The anatomy of a DQG certificate for the pentazolate ion (N₅⁻), (6e, 5o)

The model geometry is planar D5h, with these bond lengths in Å: N1–N2, N1–N5, N2–N3, N3–N4, N4–N5 1.31. H is the Coulomb Hamiltonian of 6 electrons in the 5 natural orbitals of a ¹A₁ CASSCF/cc-pVDZ solution, with 15 inner orbitals (9 a₁, 6 b₂) kept full. This finite model is defined by its integrals in double precision, and its lower bounds say nothing about the continuum.

Orbitals (C2v labels; main atomic weights):
1 (b₁): π(N–N); N 2p 100%
2 (a₂): π(N2–N3, N4–N5); N2/N5 2p 72%, N3/N4 2p 27%
3 (b₁): π(N–N); N3/N4 2p 52%, N1 2p 40%
4 (a₂): π*(N–N); N3/N4 2p 72%, N2/N5 2p 28%
5 (b₁): π*(N1–N2, N1–N5); N2/N5 2p 52%, N1 2p 40%

The determinant Φ with occupations |22200⟩ lies at −272.2071 hartree. E is H's lowest singlet eigenvalue, in millihartree (mEh) from there, and −E will be called the correlation energy. Which spin and symmetry blocks of the D, Q and G conditions carry the lower bound, and which squares hold its slack?

Energy bounds are rounded outwards (lower ones down, upper ones up). The gaps and percentages that follow come from the printed numbers, except the channels' shares in Φ and Ψ, which are rounded to add up to 100%.

⟨H⟩ is linear in the one- and two-electron density matrices (the moments), so its minimum under conditions that every state obeys is a lower bound, here certified in interval arithmetic. The minimizing moments are called the optimum. With annihilators a, occupations n = a†a and their total N, ⟨B†B⟩ ≥ 0 for any linear combination B of monomials aa (D), a†a† (Q) or a†a (G). For aaa (T1) or a†aa (T2), the three-electron terms cancel in ⟨B†B + BB†⟩ ≥ 0. T2′ is ⟨B†B + CC†⟩ ≥ 0, where C is of type a†aa and B adds single annihilators to it. The moments are spin-invariant, and obey the sum rules ⟨X(N − 6)⟩ = ⟨XS_z⟩ = 0 for X = 1 or a†a. So the 6 electrons form 6 singlet and 9 triplet pairs, and the 4 holes 3 and 3. The singlet operators are P(p,q) = (a_p↑a_q↓ + a_q↑a_p↓)/√2, P(p,p) = a_p↑a_p↓ and C(p,q) = (a†_p↑a_q↑ + a†_p↓a_q↓)/√2, and the triplets are represented by R(p,q) = a_p↑a_q↑ and M(p,q) = a†_p↑a_q↓. Each condition thus splits into a singlet and a triplet channel, which are matrices with a row for each operator.

Full CI (28 ¹A₁ functions) gives a state Ψ with the leading weights |22200⟩ 0.927, |11211⟩ 0.012, |21111⟩ 0.0097, |22020⟩ 0.0085, |20220⟩ 0.0085, |22002⟩ 0.0085 and occupations 1.967, 1.943, 1.943, 0.074, 0.074. Ψ proves E ≤ −67.7211 and is numerically exact, so a lower bound's gap to that is its own slack. DQG gives E ≥ −73.47 in 0.1 s, a gap of 5.7489 mEh, or 8.5% of the correlation energy.

The multipliers found write H − L = Σ w B†B, with L the bound and w ≥ 0 in mEh, up to the sum rules and the spin average. So in Φ the squares add up to −L = 73.47 mEh. These are the largest, with the leading terms of each normalized B (all such details are uncertified).
block | terms of B that annihilate Φ | its other terms | w | ⟨B†B⟩ in Φ | product
Q singlet A₁ | 0.77 P†(1,1) + 0.44 P†(2,2) + 0.44 P†(3,3) | 0.13 P†(4,4) + 0.13 P†(5,5) | 396 | 0.032 | 12.7
G singlet A₁ | 0.61 C(2,4) + 0.61 C(3,5) − 0.28 C(1,3) + … | 0.12 C(4,2) + 0.12 C(5,3) | 344 | 0.030 | 10.3
G singlet B₂ | 0.61 C(2,5) − 0.61 C(3,4) + 0.28 C(1,2) + … | −0.12 C(4,3) + 0.12 C(5,2) | 344 | 0.030 | 10.3
D singlet A₁ | 0.69 P(4,4) + 0.69 P(5,5) | 0.15 P(2,2) + 0.15 P(3,3) + 0.05 P(1,1) | 201 | 0.047 | 9.45
That is 58% of the sum.

In Ψ they add up to the gap, and the bound would be exact if every B annihilated Ψ. These are the largest there.
block | terms of B that annihilate Φ | its other terms | w | ⟨B†B⟩ in Ψ | product
G singlet A₁ | 0.61 C(2,4) + 0.61 C(3,5) − 0.28 C(1,3) + … | 0.12 C(4,2) + 0.12 C(5,3) | 344 | 0.0035 | 1.20
G singlet B₂ | 0.61 C(2,5) − 0.61 C(3,4) + 0.28 C(1,2) + … | −0.12 C(4,3) + 0.12 C(5,2) | 344 | 0.0035 | 1.20
G triplet A₁ | 0.58 M(1,3) + 0.42 M(4,4) − 0.42 M(5,5) + … | 0.02 M(4,2) + 0.02 M(5,3) | 123 | 0.0030 | 0.369
G triplet B₂ | 0.58 M(1,2) + 0.42 M(4,5) + 0.42 M(5,4) + … | 0.02 M(4,3) − 0.02 M(5,2) | 123 | 0.0030 | 0.369
That is 55% of the sum.

Each channel's share of those two sums, over all its squares before rounding, and the bound without it:
channel | rows | in Φ | in Ψ | E ≥ without it | factor on the gap
D singlet | 15 | 15% | 17% | −76.34 | ×1.50
D triplet | 10 | < 1% | < 1% | −73.47 | ×1.00
Q singlet | 15 | 32% | 11% | −88.3 | ×3.58
Q triplet | 10 | < 1% | 7% | −76.69 | ×1.56
G singlet | 25 | 30% | 45% | −116.7 | ×8.52
G triplet | 25 | 23% | 20% | −78.95 | ×1.95

Without the G singlet, the optimum violates G, for example on orbitals 2 [π(N2–N3, N4–N5)], 3 [π(N–N)], 4 [π*(N–N)] and 5 [π*(N1–N2, N1–N5)]. Take B₁ = a†₄↓a₂↓, B₂ = a†₃↓a₅↓ and B₃ = a†₂↑a₄↑.
rounded mean of | Ψ | optimum
B₁†B₁ = n₂↓(1−n₄↓) = n₂↓ − n₂↓n₄↓ | 0.951 | 0.894
B₂†B₂ = (1−n₃↓)n₅↓ = n₅↓ − n₃↓n₅↓ | 0.016 | 0.066
B₃†B₃ = (1−n₂↑)n₄↑ = n₄↑ − n₂↑n₄↑ | 0.016 | 0.066
B₁†B₂ = a†₂↓a₄↓a†₃↓a₅↓ = a†₂↓a†₃↓a₅↓a₄↓ | −0.056 | −0.214
B₁†B₃ = a†₂↓a₄↓a†₂↑a₄↑ = a†₂↑a†₂↓a₄↓a₄↑ | −0.092 | −0.135
B₂†B₃ = a†₅↓a₃↓a†₂↑a₄↑ = −a†₂↑a†₅↓a₄↑a₃↓ | 0.010 | −0.006
For B = B₁ + 3B₂ + 2B₃, the last column gives ⟨B†B⟩ = 0.894 + 9×0.066 + 4×0.066 − 6×0.214 − 4×0.135 − 12×0.006 = −0.144, against 0.575 in Ψ.

Without the Q singlet, the optimum violates Q, for example on orbitals 2 [π(N2–N3, N4–N5)], 3 [π(N–N)] and 5 [π*(N1–N2, N1–N5)]. Take B₁ = a†₅↑a†₅↓, B₂ = a†₃↑a†₃↓ and B₃ = a†₂↑a†₂↓.
rounded mean of | Ψ | optimum
B₁†B₁ = (1−n₅↑)(1−n₅↓) = 1 − n₅↑ − n₅↓ + n₅↑n₅↓ | 0.952 | 0.932
B₂†B₂ = (1−n₃↑)(1−n₃↓) = 1 − n₃↑ − n₃↓ + n₃↑n₃↓ | 0.018 | 0.020
B₃†B₃ = (1−n₂↑)(1−n₂↓) = 1 − n₂↑ − n₂↓ + n₂↑n₂↓ | 0.018 | 0.020
B₁†B₂ = a₅↓a₅↑a†₃↑a†₃↓ = a†₃↑a†₃↓a₅↓a₅↑ | −0.092 | −0.129
B₁†B₃ = a₅↓a₅↑a†₂↑a†₂↓ = a†₂↑a†₂↓a₅↓a₅↑ | −0.092 | −0.129
B₂†B₃ = a₃↓a₃↑a†₂↑a†₂↓ = a†₂↑a†₂↓a₃↓a₃↑ | 0.017 | −0.012
For B = B₁ + 3B₂ + 3B₃, the last column gives ⟨B†B⟩ = 0.932 + 9×0.020 + 9×0.020 − 6×0.129 − 6×0.129 − 18×0.012 = −0.472, against 0.478 in Ψ.

Without the G triplet, the optimum violates G, for example on orbitals 1 [π(N–N)] and 2 [π(N2–N3, N4–N5)]. Take B₁ = a†₂↑a₁↓ and B₂ = a†₁↑a₂↓.
rounded mean of | Ψ | optimum
B₁†B₁ = n₁↓(1−n₂↑) = n₁↓ − n₁↓n₂↑ | 0.0226 | 0.0193
B₂†B₂ = (1−n₁↑)n₂↓ = n₂↓ − n₁↑n₂↓ | 0.0106 | 0.0031
B₁†B₂ = a†₁↓a₂↑a†₁↑a₂↓ = −a†₁↑a†₁↓a₂↓a₂↑ | −0.0093 | −0.0099
In the last column the cross term's size exceeds the Cauchy–Schwarz limit √(0.0193×0.0031) = 0.0077. For B = B₁ + 2B₂, ⟨B†B⟩ = 0.0193 + 4×0.0031 − 4×0.0099 = −0.0079, against 0.0278 in Ψ.

Without the Q triplet, the optimum violates Q, for example on orbitals 1 [π(N–N)], 2 [π(N2–N3, N4–N5)], 3 [π(N–N)], 4 [π*(N–N)] and 5 [π*(N1–N2, N1–N5)]. Take B₁ = a†₃↑a†₅↑, B₂ = a†₂↑a†₄↑ and B₃ = a†₁↑a†₅↑.
rounded mean of | Ψ | optimum
B₁†B₁ = (1−n₃↑)(1−n₅↑) = 1 − n₃↑ − n₅↑ + n₃↑n₅↑ | 0.0122 | 0.0120
B₂†B₂ = (1−n₂↑)(1−n₄↑) = 1 − n₂↑ − n₄↑ + n₂↑n₄↑ | 0.0122 | 0.0120
B₃†B₃ = (1−n₁↑)(1−n₅↑) = 1 − n₁↑ − n₅↑ + n₁↑n₅↑ | 0.0081 | 0.0055
B₁†B₂ = a₅↑a₃↑a†₂↑a†₄↑ = a†₂↑a†₄↑a₅↑a₃↑ | 0.0023 | 0.0048
B₁†B₃ = −(1 − n₅↑)a†₁↑a₃↑ | −0.0060 | −0.0094
B₂†B₃ = a₄↑a₂↑a†₁↑a†₅↑ = a†₁↑a†₅↑a₄↑a₂↑ | 0.0060 | 0.0094
For B = B₁ − B₂ + B₃, the last column gives ⟨B†B⟩ = 0.0120 + 0.0120 + 0.0055 − 2×0.0048 − 2×0.0094 − 2×0.0094 = −0.0177, against 0.0039 in Ψ.

Without the D singlet, the optimum violates D, for example on orbitals 3 [π(N–N)], 4 [π*(N–N)] and 5 [π*(N1–N2, N1–N5)]. Take B₁ = a₃↓a₃↑, B₂ = a₅↓a₅↑ and B₃ = a₄↓a₄↑.
rounded mean of | Ψ | optimum
B₁†B₁ = n₃↑n₃↓ | 0.961 | 0.952
B₂†B₂ = n₅↑n₅↓ | 0.026 | 0.025
B₃†B₃ = n₄↑n₄↓ | 0.026 | 0.025
B₁†B₂ = a†₃↑a†₃↓a₅↓a₅↑ | −0.092 | −0.111
B₁†B₃ = a†₃↑a†₃↓a₄↓a₄↑ | −0.092 | −0.111
B₂†B₃ = a†₅↑a†₅↓a₄↓a₄↑ | 0.014 | −0.013
For B = B₁ + 3B₂ + 3B₃, the last column gives ⟨B†B⟩ = 0.952 + 9×0.025 + 9×0.025 − 6×0.111 − 6×0.111 − 18×0.013 = −0.164, against 0.577 in Ψ.

Dropping a single symmetry block of G gives these lower bounds, and factors on the gap.
symmetry | rows | singlet | triplet
A₁ | 13 | −100.1 (×5.63) | −76.97 (×1.61)
B₂ | 12 | −100.0 (×5.61) | −77.04 (×1.62)

Adding three-index channels to DQG, one at a time:
added | rows | E ≥ | gap closed | seconds
T1 doublet | 40 | −68.682 | 83% | 0.2
T1 quartet | 10 | −73.47 | 0% | 0.1
T2′ doublet | 130 | −67.8244 | 98% | 0.4
T2′ quartet | 50 | −68.004 | 95% | 0.2
all four | 230 | −67.8005 | 99% | 0.5